Closed-form bounds for a benzenoid C₃₃H₁₉ radical of eight rings in the Hubbard model

The molecule is C₃₃H₁₉, with the SMILES [CH]1C=CC=C2C=C3C(=CC=C4C3=CC3=C5C(=CC6=CC=CC=C63)C=C3C=CC=CC3=C45)C=C12. Its 33 carbons, numbered in that order, have one π orbital each, and the 40 bonds are 1–2–…–23, 24–25–…–31, 32–33, 1–33, 5–33, 7–12, 8–32, 11–31, 14–23, 15–31, 16–24, 18–23 and 25–30. The Hamiltonian is H = −t Σ hᵢⱼ + U Σ nᵢ↑nᵢ↓, where hᵢⱼ = Σσ (c†ᵢσ cⱼσ + h.c.) hops along a bond. Here t = 1 and U = 12, so energies are in units of t.

We bracket E₀, the lowest energy of this finite lattice model with 33 π electrons, from the bond graph and its spectrum. Working figures are rounded, while bounds come from interval arithmetic.

Bounds are rounded outwards (lower ones down, upper ones up), and working figures to the nearest. Gaps and percentages come from the printed bounds.

The graph is bipartite, with the 17 atoms 1, 3, 5, 7, 9, 11, 13, 15, 17, 19, 21, 23, 24, 26, 28, 30 and 32 on one sublattice and 16 on the other, so by Lieb's theorem the ground state has spin 1/2. Its adjacency matrix A has one zero eigenvalue, and the others are ±x, where y = x² solves y¹⁶ − 40y¹⁵ + 719y¹⁴ − … + 5345 = 0. So x = 2.62950, 2.40672, 2.22799, 2.09491, 1.80292, 1.66211, 1.53276, 1.39708, 1.29599, 1.23888, 1.10227, 1 (twice), 0.78138, 0.61957 and 0.45018. Dropping the repulsion gives E₀ ≥ −2Σx ≥ −46.485.

Langer and Mattis's bound splits H − 99 by spin, into two copies of Tσ + 3Σsᵢ(nᵢσ − ½), where Tσ is one spin's hopping and sᵢ = 2nᵢ,−σ − 1 = ±1 is conserved. With s the diagonal matrix of those signs, each is at least −½tr√(A² + 9 − 3(As + sA)). Changing sign on one sublattice reverses only the last term, so by concavity it can be dropped:
E₀ ≥ 99 − tr√(A² + 9) ≈ 99 − 2(3.9893 + 3.8461 + 3.7368 + 3.6591 + 3.5001 + 3.4297 + 3.3689 + 3.3094 + 3.2680 + 3.2457 + 3.1961 + 2×3.1623 + 3.1001 + 3.0633 + 3.0336) − 3 = −12.1416, and the certified bound is E₀ ≥ −12.142.

Counting closed walks avoids the eigenvalues. From tr A² = 80, Jensen's inequality gives E₀ ≥ 99 − 33√(80/33 + 9) ≥ −12.540. The graph has 40 bonds, 61 two-bond paths, 94 three-bond paths, 14 three-armed stars and eight 6-cycles, so tr A⁴ = 2×40 + 4×61 = 324 and tr A⁶ = 2×40 + 12×61 + 6×94 + 12×14 + 12×8 = 1640. The Gauss rule with these moments of y = x² has nodes at the roots of 1073y² − 7050y + 6556, 1.1213 and 5.4491, with weights 23.0648 and 9.9352. It can only overestimate √(y + 9), whose fourth derivative is negative, so E₀ ≥ −12.144, which recovers 99% of the 0.398 that Jensen lost.

For upper bounds, let the two spins fill the negative levels of −A with opposite staggered potentials ±Δ. At Δ = 5.8, with ω = √(x² + Δ²), each eigenvalue ±x contributes −x²/ω to the hopping energy and Δ/ω to the total staggered moment.

x | eigenvalues | ω | x²/ω | Δ/ω
2.62950 | 2 | 6.36822 | 1.08575 | 0.91077
2.40672 | 2 | 6.27951 | 0.92241 | 0.92364
2.22799 | 2 | 6.21321 | 0.79893 | 0.93349
2.09491 | 2 | 6.16674 | 0.71166 | 0.94053
1.80292 | 2 | 6.07376 | 0.53517 | 0.95493
1.66211 | 2 | 6.03346 | 0.45788 | 0.96131
1.53276 | 2 | 5.99911 | 0.39162 | 0.96681
1.39708 | 2 | 5.96589 | 0.32717 | 0.97219
1.29599 | 2 | 5.94303 | 0.28262 | 0.97593
1.23888 | 2 | 5.93084 | 0.25879 | 0.97794
1.10227 | 2 | 5.90381 | 0.20580 | 0.98242
1.00000 | 4 | 5.88558 | 0.16991 | 0.98546
0.78138 | 2 | 5.85240 | 0.10433 | 0.99105
0.61957 | 2 | 5.83300 | 0.06581 | 0.99434
0.45018 | 2 | 5.81744 | 0.03484 | 0.99700
0.00000 | 1 | 5.80000 | 0.00000 | 1.00000

The hopping energy is −13.04520, and the moment per atom is m = 0.966865. Each atom's double occupancy is (1 − mᵢ²)/4, and uneven moments only lower the total, so this spin-density wave's repulsion is at most 99(1 − m²) ≈ 6.45204, and E₀ ≤ −6.593. A self-consistent unrestricted determinant reaches −6.597.

A product of singlets puts the six-electron ground state on the hexagons {1, 2, 3, 4, 5, 33}, {11, 12, 13, 14, 15, 31}, {18, 19, 20, 21, 22, 23} and {25, 26, 27, 28, 29, 30} (at most −1.3998 each) and the two-electron one on 6–7, 8–32, 9–10 and 16–24 (6 − √40 = −0.3246 each), and leaves one electron on atom 17. The other 12 bonds average to zero, so E₀ ≤ −6.897.

With the product of singlets, −12.142 ≤ E₀ ≤ −6.897, a gap of 76% of that state's binding energy from separate atoms. Redoing the closed-form constructions at other U gives:

U | E₀ ≥ | ≤ spin-density wave | ≤ product of singlets | gap to the best of these
0.5 | −42.700 | −42.363 | −36.163 | 0.80%
1 | −39.331 | −38.243 | −32.650 | 2.8%
2 | −33.686 | −30.070 | −26.581 | 12%
4 | −25.641 | −18.301 | −17.988 | 40%
8 | −16.717 | −9.758 | −10.080 | 66%
16 | −9.450 | −4.968 | −5.226 | 81%